Casimir bounds for spins 2 on a trivalent cage of 4 triangles and 6 hexagons

All 16 sites have spin s = 2. H = Σ J Sᵢ·Sⱼ over 24 bonds:
J = 2 on 1–7, 2–3, 2–10, 3–4, 4–12, 5–6, 5–16, 6–8, 8–9, 9–15, 10–11, 11–12, 13–14, 15–16
J = 1 on 1–2, 1–3, 4–5, 6–7, 7–8, 9–10, 11–13, 12–13, 14–15, 14–16
Bound E₀, the lowest of its 1.5×10¹¹ energies, by splitting H into solvable pieces.

Bounds are rounded outwards (lower ones down, upper ones up). Gaps, the slack and its shares come from the printed numbers.

If H is a sum of pieces, E₀ is at least the sum of their lowest eigenvalues. S(A) sums the spins on the sites A, so S(A)² = Σ s(s+1) + 2Σ Sᵢ·Sⱼ. Two such spins of sizes a and b, coupled to c (written a ⊗ b → c), have S(A)·S(B) = [c(c+1) − a(a+1) − b(b+1)]/2. Images are under the 8 symmetries generated by (2 3)(4 10)(5 9)(6 8)(11 12)(15 16), (1 7)(2 6)(3 8)(4 9)(5 10)(11 16)(12 15)(13 14) and (1 13)(2 11)(3 12)(6 16)(7 14)(8 15).

Minimizing each bond, E₀ ≥ −10×2×(2 + 1) − 14×2×2×(2 + 1) = −228. That would need S₁·S(2,3,7) = −3×6 = −18, below its minimum −14.

A star is a site with some of its neighbours. A linear program shares the couplings among stars:
  S₂·S(1,3,10) ≥ −2×(6 + 1) = −14 [8 images]
  0.5 S₄·S(3,5,12) ≥ −0.5×2×(6 + 1) = −7; likewise S₅·S(4,6,16), S₉·S(8,10,15) and S₁₀·S(2,9,11)
  0.5 S₄·S(3,12) ≥ −0.5×2×(4 + 1) = −5; likewise S₅·S(6,16), S₉·S(8,15) and S₁₀·S(2,11)
  2 S₁·S₇ ≥ −2×2×(2 + 1) = −12; likewise S₁₃·S₁₄
Pairs in several pieces get their full J: 2×1 = 2 on 2–3; 1 + 2×0.5 = 2 on 2–10; 2×0.5 = 1 on 4–5 (and pairs equivalent by symmetry). So E₀ ≥ −8×14 − 4×7 − 4×5 − 2×12 = −184. No weights do better: ⟨Sᵢ·Sⱼ⟩ = −4 on 1–2, 1–3, 4–5, 6–7, 7–8, 9–10, 11–13, 12–13, 14–15, 14–16; −6 on 1–7, 13–14; −5 on 2–3, 2–10, 3–4, 4–12, 5–6, 5–16, 6–8, 8–9, 9–15, 10–11, 11–12, 15–16 obeys all such inequalities at this energy. But it makes S(1,2,3)² = 18 + 2×(−2×4 − 5) = −8, below its minimum 0.

Adding triangles:
  0.5 S₄·S(3,5,12) ≥ −0.5×2×(6 + 1) = −7; likewise S₅·S(4,6,16), S₉·S(8,10,15) and S₁₀·S(2,9,11)
  0.5 S(1,2,3)² ≥ 0; likewise S(6,7,8)², S(11,12,13)² and S(14,15,16)²
  0.5 S₂·S(3,10) ≥ −0.5×2×(4 + 1) = −5 [8 images]
  S₄·S(3,12) ≥ −2×(4 + 1) = −10; likewise S₅·S(6,16), S₉·S(8,15) and S₁₀·S(2,11)
  2 S₁·S₇ ≥ −2×2×(2 + 1) = −12; likewise S₁₃·S₁₄
Pairs in several pieces get their full J: 1 + 2×0.5 = 2 on 2–3, 2–10; 2×0.5 = 1 on 4–5 (and pairs equivalent by symmetry). Subtract the squares' s(s+1) terms, 6×6 = 36. So E₀ ≥ −4×7 − 8×5 − 4×10 − 2×12 − 36 = −168.

S(A)², S(B)² and S(A)·S(B) commute, so mixed pieces are solvable too, bonded or not:
  −0.06 S(1,2,3)·S(6,7,8) + 0.03 S(1,2,3)² + 0.03 S(6,7,8)² is least at 0 ⊗ 0 → 0: −0.06×0 + 0.03×0 + 0.03×0 = 0 [2 images]
  −0.27 S(1,7)·S(2,3,6,8) + 0.37 S(1,7)² + 0.03 S(2,3,6,8)² is least at 0 ⊗ 0 → 0: −0.27×0 + 0.37×0 + 0.03×0 = 0 [2 images]
  0.66 S₁·S(2,3,7) + 0.165 S(2,3,7)² is least at 2 ⊗ 4 → 2: 0.66×(−10) + 0.165×20 = −3.3 [4 images]
  0.5 S₄·S(3,5,12) ≥ −0.5×2×(6 + 1) = −7; likewise S₅·S(4,6,16), S₉·S(8,10,15) and S₁₀·S(2,9,11)
  0.55 S₁·S(2,3) + 0.775 S(2,3)² is least at 2 ⊗ 1 → 1: 0.55×(−3) + 0.775×2 = −0.1 [4 images]
  1.5 S₄·S(3,12) ≥ −1.5×2×(4 + 1) = −15; likewise S₅·S(6,16), S₉·S(8,15) and S₁₀·S(2,11)
Pairs in several pieces get their full J: 0.66 + 0.55 + 0.06 − 0.27 = 1 on 1–2; 0.33 − 0.06 − 0.27 = 0 on 1–6; 0.74 + 2×0.66 − 0.06 = 2 on 1–7; 1.55 + 0.33 + 2×0.06 = 2 on 2–3; 0.06 − 0.06 = 0 on 2–6, 2–8; 1.5 + 0.5 = 2 on 2–10; 2×0.5 = 1 on 4–5 (and pairs equivalent by symmetry). Subtract the squares' s(s+1) terms, 10.26×6 = 61.56. So E₀ ≥ −4×3.3 − 4×7 − 4×0.1 − 4×15 − 61.56 = −163.16.

Any state's mean energy bounds E₀ from above. A collinear state with 3, 5, 7, 8, 10, 12, 13, 15 down frustrates 1–2, 7–8, 12–13, 14–16 and gives −14×8 − 6×4 + 4×4 = −120. In a coupled state Sᵢ acts as gᵢS(A) (projection theorem), with g = 1 at first. Joining A to B adds the energy K times the product S(A)·S(B), where K = Σ J gᵢgⱼ over the bonds between them:
  Align S(2,4) to 4: g = 1/2.
  Align S(5,15) to 4: g = 1/2.
  Align S(6,9) to 4: g = 1/2.
  Align S(10,12) to 4: g = 1/2.
  S(5,15) with S₁₆, 4 ⊗ 2 → 2: product (6 − 20 − 6)/2 = −10, K = 2×2×(1/2) = 2, energy −20; g scales by (20 − 10)/6 = 5/3 and −2/3.
  S(2,4) with S₃, 4 ⊗ 2 → 2: product (6 − 20 − 6)/2 = −10, K = 2×2×(1/2) = 2, energy −20; g scales by (20 − 10)/6 = 5/3 and −2/3.
  S₁₃ with S₁₄, 2 ⊗ 2 → 0: product (0 − 6 − 6)/2 = −6, K = 2, energy −12.
  S(10,12) with S₁₁, 4 ⊗ 2 → 2: product (6 − 20 − 6)/2 = −10, K = 2×2×(1/2) = 2, energy −20; g scales by (20 − 10)/6 = 5/3 and −2/3.
  S₁ with S₇, 2 ⊗ 2 → 0: product (0 − 6 − 6)/2 = −6, K = 2, energy −12.
  S(5,15,16) with S(10,11,12), 2 ⊗ 2 → 4: product (20 − 6 − 6)/2 = 4, K = 0, energy 0; g scales by 1/2 and 1/2.
  S(2,3,4) with S(5,10,11,12,15,16), 2 ⊗ 4 → 2: product (6 − 6 − 20)/2 = −10, K = 2×2×(5/12)×(5/6) + 1×(5/12)×(5/6) = 125/72, energy −625/36; g scales by (6 − 10)/6 = −2/3 and 5/3.
  S(2,3,4,5,10,11,12,15,16) with S(6,9), 2 ⊗ 4 → 2: product (6 − 6 − 20)/2 = −10, K = 2×2×(1/2)×(25/36) + 1×(1/2)×(25/36) = 125/72, energy −625/36; g scales by (6 − 10)/6 = −2/3 and 5/3.
  S(2…6,9,10,11,12,15,16) with S₈, 2 ⊗ 2 → 0: product (0 − 6 − 6)/2 = −6, K = 2×2×(5/6) = 10/3, energy −20.
So E₀ ≤ −4×20 − 2×12 − 2×625/36 = −2497/18, with S = 0.

method | certified E₀ | relative gap to −148.16
24 bonds | ≥ −228.00 | 54%
+ 64 stars | ≥ −184.00 | 24%
+ 4 triangles | ≥ −168.00 | 13%
20 pieces as above | ≥ −163.16 | 10%
best mixed pieces found on pairs, ≤ 6 connected sites, stars or bicliques (0.2 s) | ≥ −163.12 | 10%
SDP, ⟨O†O⟩ ≥ 0 for O linear in the spins (23 moments, <0.1 s) | ≥ −186.01 | 26%
SDP, O quadratic (1021 moments, 2 s) | ≥ −149.87 | 1.2%
collinear | ≤ −120.00 | 19%
coupled | ≤ −138.72 | 6.4%
matrix-product state (80 multiplets kept, S = 0, 3 s) | ≤ −148.16 | 0

Uncertified ⟨Sᵢ·Sⱼ⟩, averaged over images, in the matrix-product state (coupled state in brackets): −0.69 (0.00) on 1–2, −5.81 (−6.00) on 1–7, −4.61 (−5.00) on 2–3, −4.71 (−4.24) on 2–10, −3.63 (−3.47) on 4–5. The last split's slack, −148.16 + 163.16 = 15, divides among its pieces by how far their means in that state (from unrounded correlations) exceed their minima:
piece | mean | minimum | share with images
0.55 S₁·S(2,3) + 0.775 S(2,3)² | 1.4 | −0.1 | 40%
1.5 S₄·S(3,12) | −14.12 | −15 | 23%
0.5 S₄·S(3,5,12) | −6.52 | −7 | 13%
0.66 S₁·S(2,3,7) + 0.165 S(2,3,7)² | −2.88 | −3.3 | 11%
−0.06 S(1,2,3)·S(6,7,8) + 0.03 S(1,2,3)² + 0.03 S(6,7,8)² | 0.59 | 0 | 8%
−0.27 S(1,7)·S(2,3,6,8) + 0.37 S(1,7)² + 0.03 S(2,3,6,8)² | 0.35 | 0 | 5%